Sharing the kinetic energy among the terms of the potential −0.5/r + 0.5√r + r³

In the continuum in three dimensions, H = −∇² + V(r) (ħ = 1, mass ½), with V(r) = −0.5/r + 0.5√r + r³. Bound the lowest level E for ℓ = 0, ℓ = 1 and ℓ = 3 by splitting H into three one-term problems. Errors, in brackets, are relative to the kinetic energy.

Bounds are rounded outwards (lower ones down, upper ones up), and the scaled levels ε are rounded down. Errors come from the printed numbers.

Give each term a share x of T = −∇². The lowest level of a sum is at least the sum of the lowest levels, which by scaling are 0.25ε/x for −0.5/r, 0.5^(4/5) x^(1/5) ε for 0.5√r and x^(3/5) ε for r³. Each ε is the level for coefficients of unit size. It depends on λ, where the centrifugal term is (λ² − ¼)/r². For −1/r, ε = −1/(1 + 2λ)². Validated node counts bound ε from below in the other cases. The best shares make ⟨T⟩ equal in the pieces' own ground states. Next, λ²/r² can have its own shares y, so that a piece's kinetic part is proportional to x(−d²/dr² − 1/(4r²)) + yλ²/r², and its own λ is λ√(y/x). The best y make the pieces agree on ⟨1/r²⟩ too. Moments are uncertified, as is a piece's slack, which is its energy in the true state minus its lowest level. Errors are measured from the middle of the true level's interval.

For ℓ = 0, λ = 0.5, and the true level has 3.25213 < E < 3.25214, ⟨T⟩ ≈ 2.28 and ⟨1/r²⟩ ≈ 3.12. With ε = −0.25, 1.83339 and 3.45056, equal shares give −0.188 + 0.845 + 1.785, or E ≥ 2.44 (36%), and ⟨T⟩ ≈ 0.563, 0.507 and 3.21. Shares 0.165, 0.0509 and 0.7841 give −0.3788 + 0.5805 + 2.9820, or E ≥ 3.183 (3.0%), with ⟨T⟩ ≈ 2.30, 2.28 and 2.28, and ⟨1/r²⟩ ≈ 4.59, 3.47 and 2.87. With both kinds of share:
term | x | y | own λ | ε | level | ⟨1/r²⟩ | share of slack
−0.5/r | 0.084 | 0.295 | 0.93700 | −0.121067 | −0.3603 | 3.19 | 78%
0.5√r | 0.046 | 0.0605 | 0.57341 | 1.8737 | 0.5813 | 3.18 | 9%
r³ | 0.87 | 0.6445 | 0.43035 | 3.26965 | 3.0075 | 3.18 | 13%
This sums to E ≥ 3.228 (1.1%), so y removes 65% of the error. The radial function exp(−½(r/b)²) has ⟨H⟩ ≈ 1.5/b² − 0.5641896/b + 0.518526√b + 2.25676b³. At b = 0.812 that is 2.27499 − 0.69481 + 0.46725 + 1.20824, so E ≤ 3.2557 (0.16%).

For ℓ = 1, λ = 1.5, and the true level has 6.28078 < E < 6.28079, ⟨T⟩ ≈ 3.87 and ⟨1/r²⟩ ≈ 1.01. With ε = −0.0625, 2.30049 and 6.19185, equal shares give −0.047 + 1.061 + 3.203, or E ≥ 4.21 (54%), and ⟨T⟩ ≈ 0.141, 0.636 and 5.77. Shares 0.0635, 0.0349 and 0.9016 give −0.2461 + 0.6754 + 5.8187, or E ≥ 6.248 (0.85%), with ⟨T⟩ ≈ 3.88, 3.87 and 3.87, and ⟨1/r²⟩ ≈ 1.29, 1.12 and 0.994. With both kinds of share:
term | x | y | own λ | ε | level | ⟨1/r²⟩
−0.5/r | 0.02 | 0.0886 | 3.1571 | −0.0186921 | −0.23365 | 1.01
0.5√r | 0.025 | 0.0422 | 1.9488 | 2.4703 | 0.67844 | 1.01
r³ | 0.955 | 0.8692 | 1.4310 | 5.99513 | 5.83177 | 1.01
This sums to E ≥ 6.2765 (0.11%), so y removes 87% of the error. The radial function r exp(−½(r/b)^2.1) has ⟨H⟩ ≈ 2.76237/b² − 0.392608/b + 0.591046√b + 3.86989b³. At b = 0.845 that is 3.86873 − 0.46462 + 0.54331 + 2.33490, so E ≤ 6.2824 (0.042%).

For ℓ = 3, λ = 3.5, and the true level has 12.575185 < E < 12.575186, ⟨T⟩ ≈ 7.49 and ⟨1/r²⟩ ≈ 0.467. With ε = −0.015625, 2.95445 and 12.2734, equal shares give −0.012 + 1.362 + 6.349, or E ≥ 7.69 (65%), and ⟨T⟩ ≈ 0.0352, 0.817 and 11.4. Shares 0.0228, 0.0209 and 0.9563 give −0.1713 + 0.7829 + 11.9487, or E ≥ 12.560 (0.20%), with ⟨T⟩ ≈ 7.51, 7.49 and 7.50, and ⟨1/r²⟩ ≈ 0.537, 0.498 and 0.465. With both kinds of share:
term | x | y | own λ | ε | level | ⟨1/r²⟩
−0.5/r | 0.0057 | 0.0272 | 7.6457 | −0.0037678 | −0.165254 | 0.466
0.5√r | 0.013 | 0.0235 | 4.7058 | 3.26168 | 0.785970 | 0.467
r³ | 0.9813 | 0.9493 | 3.4425 | 12.0897 | 11.953542 | 0.467
This sums to E ≥ 12.57425 (0.012%), so y removes 94% of the error. The radial function r³ exp(−½(r/b)^2.2) has ⟨H⟩ ≈ 5.691701/b² − 0.287702/b + 0.6737654√b + 7.225917b³. At b = 0.871 that is 7.502496 − 0.330312 + 0.628808 + 4.774715, so E ≤ 12.57571 (0.0070%).